Freezing one spin at a time: a lower bound for a C₉H₉ cation with one square in the Hubbard model

The neutral parent is C₉H₉, with the SMILES [CH2]C=C1C=CC1=CC=C. Its nine carbons, numbered in that order, have one π orbital each, and the nine bonds are 1–2–…–9 and 3–6. The Hamiltonian is H = −t Σ hᵢⱼ + U Σ nᵢ↑nᵢ↓, where hᵢⱼ = Σσ (c†ᵢσ cⱼσ + h.c.) hops along a bond. Here t = 1 and U = 1, so energies are in units of t.

We bound E₀, the lowest energy of this finite lattice model with eight π electrons, from below using only 9×9 matrices.

Bounds are rounded outwards (lower ones down, upper ones up), unless marked “about”. Gaps and percentages come from the printed numbers.

The Hückel levels are ±2.311, ±1.490, ±1.113, ±0.452 and 0, so eight free electrons close a shell below a gap of 0.452. Minimizing the one-body part and the interaction separately gives about −10.73. From above, the best determinant found gives −8.9043 and a Lanczos vector of spin 0 over 15,876 determinants gives E₀ ≤ −9.0776, a correlation energy of 0.1733.

Every multiplet has a state with four electrons of each spin. Write H = H↑ + H↓, where H↑ has the up spins' one-body terms and half of the interaction. The down electrons don't move in H↑ (a Falicov–Kimball model), so its minimum is found by freezing them on four atoms, raising those by 0.5, and filling the lowest four levels. H↓ has the same minimum. There are 126 patterns, and all were bounded in interval arithmetic in <0.01 s. These are the lowest eight and the highest two. A bond is cut if just one of its ends holds a frozen electron.

frozen on | equivalent patterns | bonds cut | moving electrons there | energy ≥
{1, 3, 5, 9} | 1 | 7 | 1.16 | −4.7012
{1, 3, 5, 7} | 1 | 8 | 1.20 | −4.6908
{1, 3, 5, 8} | 1 | 8 | 1.23 | −4.6820
{1, 3, 5, 6} | 1 | 5 | 1.24 | −4.6791
{1, 3, 4, 5} | 1 | 4 | 1.31 | −4.6608
{1, 5, 7, 9} | 1 | 6 | 1.19 | −4.6554
{3, 5, 7, 9} | 1 | 8 | 1.21 | −4.6521
{1, 3, 7, 9} | 1 | 7 | 1.21 | −4.6516
{4, 7, 8, 9} | 1 | 3 | 1.84 | −4.4045
{6, 7, 8, 9} | 1 | 2 | 1.91 | −4.3867

With {1, 3, 5, 9} frozen, the filled levels are −2.121, −1.371, −0.891 and −0.317, and the next is 0.500. Before rounding, the filled levels add up to the table's first energy, so E₀ ≥ 2×(−4.7012) = −9.4024. That closes 80% of the distance from −10.73 to the upper bound and leaves 187% of the correlation energy.

Nothing yet makes the frozen and the moving electrons share one density, as the two spins do at Sᶻ = 0 in any multiplet. Adding Σ wᵢ(nᵢ↑ − nᵢ↓) to H↑ and subtracting it from H↓ leaves H unchanged, and keeps the halves mirror images. A moving electron now pays wᵢ and a frozen one −wᵢ. The table gives densities per spin and atom for the pattern above, each rounded on its own, and tuned values of w, with w₁ = 0.

atom | frozen | moving | trial state | w
1 | 1 | 0.26 | 0.36 | 0
2 | 0 | 0.60 | 0.47 | 0.07
3 | 1 | 0.29 | 0.34 | 0.01
4 | 0 | 0.61 | 0.48 | 0.05
5 | 1 | 0.27 | 0.35 | 0
6 | 0 | 0.56 | 0.50 | 0.06
7 | 0 | 0.48 | 0.50 | 0.06
8 | 0 | 0.59 | 0.50 | 0.07
9 | 1 | 0.34 | 0.50 | 0.05

lowest patterns now | bonds cut | filled levels' sum ≥ | Σw over the pattern | energy ≥
{3, 5, 7, 9} | 8 | −4.4631 | 0.12 | −4.5831
{1, 3, 7, 9} | 7 | −4.4605 | 0.12 | −4.5805
{1, 4, 6, 8} | 8 | −4.3995 | 0.18 | −4.5795
{2, 3, 5, 8} | 7 | −4.4294 | 0.15 | −4.5794
{2, 5, 7, 9} | 7 | −4.3972 | 0.18 | −4.5772
{1, 3, 6, 8} | 7 | −4.4369 | 0.14 | −4.5769

So E₀ ≥ 2×(−4.5831) = −9.1662, and the gap shrinks by 73%, to 51% of the correlation energy. For other U and electron numbers N the same steps give:

U | N | a lowest pattern at w = 0 | bonds cut | E₀ ≥ | with tuned w | E₀ ≤ (determinant)
−4 | 8 | {2, 4, 6, 8} | 9 | −21.811 | −21.492 | −20.078
0.5 | 8 | {1, 3, 5, 9} | 7 | −10.024 | −9.888 | −9.815
2 | 8 | {1, 3, 5, 9} | 7 | −8.383 | −8.045 | −7.127
4 | 8 | {1, 3, 5, 9} | 7 | −6.983 | −6.599 | −4.910
8 | 8 | {1, 5, 7, 9} | 6 | −5.626 | −5.180 | −3.268
16 | 8 | {1, 2, 7, 9} | 4 | −4.836 | −4.292 | −2.638
1 | 6 | {1, 4, 9} | 4 | −9.170 | −8.924 | −8.774
1 | 10 | {2, 4, 6, 7, 8} | 7 | −8.403 | −8.167 | −7.904